An electron in a hexagonal nanocrystal with 12 facets

In nm, the crystal is cut out by x − z ≤ 8 and x + 2z ≤ 13, with their images under rotations by 60° about z. Bound the lowest eigenvalue λ of the continuum −∇² with hard walls, and the confinement energy 38.1λ/m meV for an effective mass of m = 0.04 electron masses.

Bounds are rounded outwards (lower ones down, upper ones up). Gaps, percentages and energies in meV come from the printed bounds.

facet | copies | corners | area | distance from (0, 0, 0) | copies×area/distance
x − z = 8 | 6 | (0, 0, −8), (29/3, 29√3/9, 5/3), (29/3, −29√3/9, 5/3) | 841√6/27 | 4√2 | 841√3/18
x + 2z = 13 | 6 | (29/3, −29√3/9, 5/3), (29/3, 29√3/9, 5/3), (0, 0, 13/2) | 841√15/54 | 13√5/5 | 4205√3/117

The volume is 13456√3/27 + 10933√3/27 = 24389√3/27, and a ball of that volume has a lower level (Faber–Krahn), so λ ≥ 0.1902. A trial state that is constant on scaled copies of the surface gives λ ≤ π²Σ(area/distance)/(3×volume) ≈ π²×143.18/(3×1564.6), at most 0.3011.

The section at height z has the area S = 128√3 + 32√3 z + 2√3 z² for −8 ≤ z ≤ 5/3 and 338√3 − 104√3 z + 8√3 z² for 5/3 ≤ z ≤ 13/2. By Faber–Krahn in the plane it costs at least V = (2.4048255…)²π/S, so the lowest level of −f″ + Vf is a lower bound. With each slab's least V, integrate −f″ + Vf = 0.171f downwards from f(13/2) = 0:

down to z | largest S | V ≥ | −f′/f
6 | 3.464 | 5.24 | 2.78
5.5 | 13.86 | 1.31 | 1.45
5 | 31.18 | 0.582 | 0.970
4.5 | 55.43 | 0.327 | 0.708
4 | 86.60 | 0.209 | 0.537
3.5 | 124.7 | 0.145 | 0.413
3 | 169.7 | 0.107 | 0.315
2.5 | 221.7 | 0.0819 | 0.233
2 | 280.6 | 0.0647 | 0.161
1.5 | 323.7 | 0.0561 | 0.095
1 | 312.6 | 0.0581 | 0.036
0.5 | 280.6 | 0.0647 | −0.017
0 | 250.3 | 0.0725 | −0.067
−0.5 | 221.7 | 0.0819 | −0.116
−1 | 194.9 | 0.0932 | −0.165
−1.5 | 169.7 | 0.107 | −0.215
−2 | 146.4 | 0.124 | −0.267
−2.5 | 124.7 | 0.145 | −0.323
−3 | 104.8 | 0.173 | −0.384
−3.5 | 86.60 | 0.209 | −0.452
−4 | 70.148 | 0.259 | −0.527
−4.5 | 55.43 | 0.327 | −0.607
−5 | 42.44 | 0.428 | −0.686
−5.5 | 31.18 | 0.582 | −0.728
−6 | 21.65 | 0.839 | −0.628
−6.5 | 13.86 | 1.31 | −0.151
−7 | 7.794 | 2.33 | 0.822
−7.5 | 3.464 | 5.24 | 2.04
−8 | 0.8660 | 20.9 | 4.52

With no node, λ ≥ 0.171. Among states even under x → −x and y → −y, Liu's Crouzeix–Raviart bound (8948 faces) puts the first two levels above 0.209 and 0.442. Given the second, Lehmann–Goerisch turns each Ritz upper bound into a lower one, here with polynomials on 38 tetrahedra:

degree | functions | lower | upper | gap/upper | time
2 | 48 | 0.221 | 0.236 | 6.4% | 20 ms
3 | 164 | 0.22785 | 0.22872 | 0.38% | 30 ms
4 | 392 | 0.22823 | 0.22840 | 0.074% | 60 ms
6 | 1336 | 0.228318 | 0.228346 | 0.012% | 0.3 s

With 0.228318 ≤ λ ≤ 0.228346, the energy is 217.472 to 217.500 meV, of which Faber–Krahn proves 83% and the slices 75%. The lowest level that is odd under x → −x lies in [0.41712, 0.41759], by the same method, so it is 179.80 to 180.29 meV higher.